Certified bond orders and spin densities of a pentagonal pyramid in the Hubbard model

The six sites have one orbital each, and the 10 bonds are 1–2–3–4–5–6, 1–5, 1–6, 2–6, 3–6 and 4–6. The Hamiltonian is H = −t Σ hᵢⱼ + U Σ nᵢ↑nᵢ↓, where hᵢⱼ = Σσ (c†ᵢσ cⱼσ + h.c.) hops along a bond. Here t = −1 and U = 4, so energies are in units of |t|.

Consider the lowest state of this finite lattice model with eight electrons and total spin S = Sᶻ = 1, or the equal mixture if there are several. We bound its expectation values of eight local operators X, such as h₁₂, Sᶻ₁, n₁↑n₁↓ and S₁·S₆. A bond's order is ⟨hᵢⱼ⟩/2.

Bounds are rounded outwards (lower ones down, upper ones up). Ratios and percentages come from the printed numbers.

The one-electron levels are −1.618 (twice), −1.449, 0.618 (twice) and 3.449, so eight free electrons leave an open shell, with two in the two orbitals at 0.618. A numerical eigenvector of spin 1 over 120 determinants shows that the lowest triplet has ⟨H⟩ ≤ 1.2273, against 1.6415 for the best determinant found, a correlation energy of 0.4142. So that triplet's ⟨X⟩ lies between the least and greatest values over all moments that obey its ceiling on ⟨H⟩, make ⟨A†B⟩ a positive semidefinite matrix, and have ⟨A†Z⟩ = 0 for Z = Σnᵢ − 8 and the total Sᶻ − 1 and S⁺. They are also invariant under the 10 permutations of the sites that preserve H. A and B run over 1, cᵢσ, nᵢ, nᵢ↑nᵢ↓, cᵢ↑cᵢ↓ and the spins Sᵢ and the families below, together with adjoints, spin-rotated images and i ↔ j.

level | added | moments | ⟨H⟩ ≥ | room under the ceiling | room/correlation energy | seconds for all X
1 | nᵢ↓cᵢ↑ on the 6 sites | 53 | 1.0852 | 0.1421 | 34% | 0.8
2 | Sᶻᵢcⱼ↑ + S⁻ᵢcⱼ↓ on the 10 bonds | 127 | 1.1714 | 0.0559 | 13% | 2.1
3 | Sᶻᵢcₖ↑ + S⁻ᵢcₖ↓ on the 5 pairs i, k two bonds apart; nᵢcⱼ↑ on the 10 bonds; c†ⱼ↓cᵢ↑cᵢ↓ on the 10 bonds | 418 | 1.2257 | 0.0016 | 0.39% | 16
4 | stationarity conditions, ⟨[H, A†B]⟩ = 0, true of any eigenstate, for A and B of the form cᵢ↑ or nᵢ↓cᵢ↑ | 418 | 1.2261 | 0.0012 | 0.29% | 14

Each end of each interval on ⟨X⟩ has its own verified certificate.

X | free electrons | level 1 | level 2 | level 3 | level 4 | symmetry-averaged trial state
h₁₂ | −0.811 | [−0.848, −0.686] | [−0.814, −0.713] | [−0.7727, −0.7557] | [−0.7651, −0.7638] | −0.7644
h₁₆ | −0.816 | [−0.837, −0.653] | [−0.821, −0.714] | [−0.7858, −0.7683] | [−0.7781, −0.7765] | −0.7775
Sᶻ₁ | 0.200 | [0.177, 0.233] | [0.195, 0.219] | [0.2085, 0.2119] | [0.2100, 0.2104] | 0.2103
Sᶻ₆ | 0.000 | [−0.17, 0.12] | [−0.092, 0.021] | [−0.0592, −0.0426] | [−0.0520, −0.0503] | −0.0513
n₁↑n₁↓ | 0.395 | [0.307, 0.387] | [0.330, 0.377] | [0.3544, 0.3620] | [0.3578, 0.3587] | 0.3583
n₆↑n₆↓ | 0.496 | [0.27, 0.63] | [0.34, 0.56] | [0.4256, 0.4592] | [0.4414, 0.4440] | 0.4428
S₁·S₂ | −0.020 | [−0.17, 0.14] | [−0.070, −0.009] | [−0.0377, −0.0291] | [−0.0343, −0.0322] | −0.0333
S₁·S₆ | −0.062 | [−0.151, −0.033] | [−0.121, −0.062] | [−0.1008, −0.0915] | [−0.0966, −0.0957] | −0.0962

Level 1 proves that the interaction lowers ⟨n₁↑n₁↓⟩. Level 3 proves that the interaction lowers ⟨S₁·S₆⟩, that the spin density on site 6 is negative and that the interaction lowers ⟨n₆↑n₆↓⟩.

A worse trial state raises the ceiling. At level 3 the interval for h₁₆ then grows like this:

ceiling raised by | room | interval | width/√room
0 | 0.0016 | [−0.7858, −0.7683] | 0.44
0.002 | 0.0036 | [−0.7900, −0.7637] | 0.44
0.005 | 0.0066 | [−0.7944, −0.7587] | 0.44
0.02 | 0.0216 | [−0.8074, −0.7427] | 0.44

From the first row to the third, the width goes as the room to the power 0.50, near the ½ expected if the least energy at fixed ⟨X⟩ is quadratic in ⟨X⟩.